Is there a complete gap above band 1 of a square lattice with plane group p4mm?

An atom in the infinite continuum has H = −∇² + V with

V = 2.5 (cos x + cos y) − 4 cos 2x cos 2y.

Lengths are in units of a/2π and energies of (2πħ/a)²/2m, for a square of side a. Reciprocal vectors G = (h, j) have integer entries, and |G|² = h² + j². Bound Δ = min E₂(k) − max E₁(k), over the whole Brillouin zone of the primitive cell.

Bounds are rounded outwards (lower ones down, upper ones up), and squared distances are rounded up. Percentages and bounds on Δ come from the printed numbers, unless marked “before rounding” or “by slope”.

Term by term, V ≥ v = −(2.5×2 + 4×1) = −9. Treated as separate oscillators (uncertified), the wells give Δ ≈ 3.9.

well at (in units of π) | per primitive cell | V | curvatures κ | quanta √(2κ) | lowest level
(1, 1) | 1 | −9.00 | 18.5, 18.5 | 6.08, 6.08 | −2.92
(0.55, 0.55) | 4 | −4.40 | 13.0, 16.4 | 5.10, 5.73 | 1.02
(0, 1) | 2 | −4.00 | 13.5, 18.5 | 5.20, 6.08 | 1.64
(0, 0) | 1 | 1.00 | 13.5, 13.5 | 5.20, 5.20 | 6.20

Symmetry and time reversal leave 1/8 of the zone, a triangle with corners Γ = (0, 0), X = (1/2, 0) and M = (1/2, 1/2), where |k|² ≤ 1/2. Plane waves up to a cutoff give upper bounds. On the rest H(k) ≥ d(G) = (|G| − |k|max)² − 9. If every d exceeds −0.7, subtracting Σ V|G⟩⟨G|V/(d + 0.7) over them (Schur) gives a lower matrix, whose levels below −0.7 are lower bounds at every k. Where a coarse search puts the edges, the two matrices give:

G² up to | waves | least d | E₁ at M | E₂ at X
2 | 9 | (√4 − 0.707)² − 9 ≈ −7.3 | ≤ −2.62, no lower bound | ≤ −0.12, no lower bound
5 | 21 | (√8 − 0.707)² − 9 ≈ −4.5 | ≤ −3.43, no lower bound | ≤ −0.61, no lower bound
13 | 45 | (√16 − 0.707)² − 9 ≈ 1.8 | [−4.25, −3.88] | [−1.05, −0.86]
29 | 97 | (√32 − 0.707)² − 9 ≈ 15.5 | [−3.9681, −3.9634] | [−0.9195, −0.9172]
53 | 177 | (√58 − 0.707)² − 9 ≈ 38.7 | [−3.96617, −3.96614] | [−0.91862, −0.91860]

With 177 waves, the symmetry points and corners show that Δ ≤ −0.91 + 3.97 = 3.06:

k | levels for V = 0 | E₁ | E₂
Γ | 0, 1 (×4) | [−3.97, −3.96] | [−0.83, −0.82]
X | 1/4 (×2) | [−3.97, −3.96] | [−0.92, −0.91]
M | 1/2 (×4) | [−3.97, −3.96] | [−0.92, −0.91]

In between, use that H(k) − |k|² is affine in k. Cut the domain into six cells and freeze the lowest state of each centre. Its energy is at least E₁ and convex in k, so the corners prove E₁ ≤ −3.93:

corners | top Ritz value there
Γ, (1/4, 0), (1/4, 1/4) | −3.93, −3.95, −3.93
(1/4, 0), X, (1/4, 1/4) | −3.95, −3.93, −3.93
(1/4, 1/4), (3/8, 1/8), (1/2, 1/4) | −3.94, −3.95, −3.94
(1/4, 1/4), (1/2, 1/4), (3/8, 3/8) | −3.94, −3.94, −3.95
(3/8, 1/8), X, (1/2, 1/4) | −3.95, −3.94, −3.94
(3/8, 3/8), (1/2, 1/4), M | −3.95, −3.94, −3.94

For E₂, cut the domain afresh, and in each cell add to the lower matrix a large multiple of the projector on the centre's lowest state. That has rank one, so the least eigenvalue μ is still at most E₂. For any point c, μ − |k − c|² is concave in k, so its least value at the corners bounds the whole cell. With rounded entries this gives E₂ ≥ −0.96:

corners | μ there | c | squared distance to c | least difference
Γ, (1/4, 0), (1/4, 1/4) | −0.86, −0.89, −0.91 | (0.19, 0.17) | 0.07, 0.04, 0.01 | −0.93
(1/4, 0), (3/8, 1/8), (1/4, 1/4) | −0.88, −0.92, −0.89 | (0.37, 0.13) | 0.04, 0.01, 0.03 | −0.93
(1/4, 0), X, (3/8, 1/8) | −0.89, −0.94, −0.91 | (0.47, 0) | 0.05, 0.01, 0.03 | −0.95
(1/4, 1/4), X, (1/2, 1/4) | −0.90, −0.93, −0.93 | (0.44, 0.12) | 0.06, 0.02, 0.03 | −0.96
(1/4, 1/4), (1/2, 1/4), (3/8, 3/8) | −0.89, −0.93, −0.91 | (0.46, 0.25) | 0.05, 0.01, 0.03 | −0.94
(3/8, 3/8), (1/2, 1/4), M | −0.91, −0.92, −0.93 | (0.5, 0.4) | 0.02, 0.03, 0.01 | −0.95

Conversely, E₁ ≥ −3.96617 at M and E₂ ≤ −0.91860 at X, so Δ ≤ 3.04757. The slack is the distance to that, as a share of its size. Now bisect the worst cell repeatedly, each half keeping its parent's bound if that is better. Here the corner values and distances aren't rounded. For comparison, the last column uses only that √(E + 9) has slope at most 1 in k, with at least as many cells.

cells | max E₁ ≤ | min E₂ ≥ | Δ ≥ | slack | time | Δ ≥, by slope
1 + 1 | −3.82 | −1.10 | 2.72 | 11% | 20 ms | −0.73
6 + 6 | −3.931 | −0.945 | 2.986 | 2.0% | 0.2 s | 1.17
24 + 24 | −3.9579 | −0.9204 | 3.0375 | 0.33% | 0.6 s | 2.12
100 + 100 | −3.9644 | −0.9187 | 3.0457 | 0.061% | 2.7 s | 2.59
400 + 100 | −3.96598 | −0.91862 | 3.04736 | 0.0069% | 4.6 s | 2.83

So 3.04736 ≤ Δ ≤ 3.04757, and the gap is complete. Before rounding, the cutoff's uncertainty in the two levels behind the upper bound makes up 16% of this interval. Discarding the cells whose bounds rule them out puts the minimum within 0.099 of X, up to symmetry. The oscillator estimate is about 1.3 times the gap.

The same proof at other depths gives:

V scaled by | max E₁ | min E₂ | Δ
0.25 | [−0.27, −0.26] | [0.31, 0.32] | [0.57, 0.59]
0.5 | [−1.31, −1.30] | [0.06, 0.07] | [1.36, 1.38]
0.75 | [−2.56, −2.55] | [−0.36, −0.35] | [2.19, 2.21]
1 | [−3.96617, −3.96598] | [−0.91862, −0.91860] | [3.04736, 3.04757]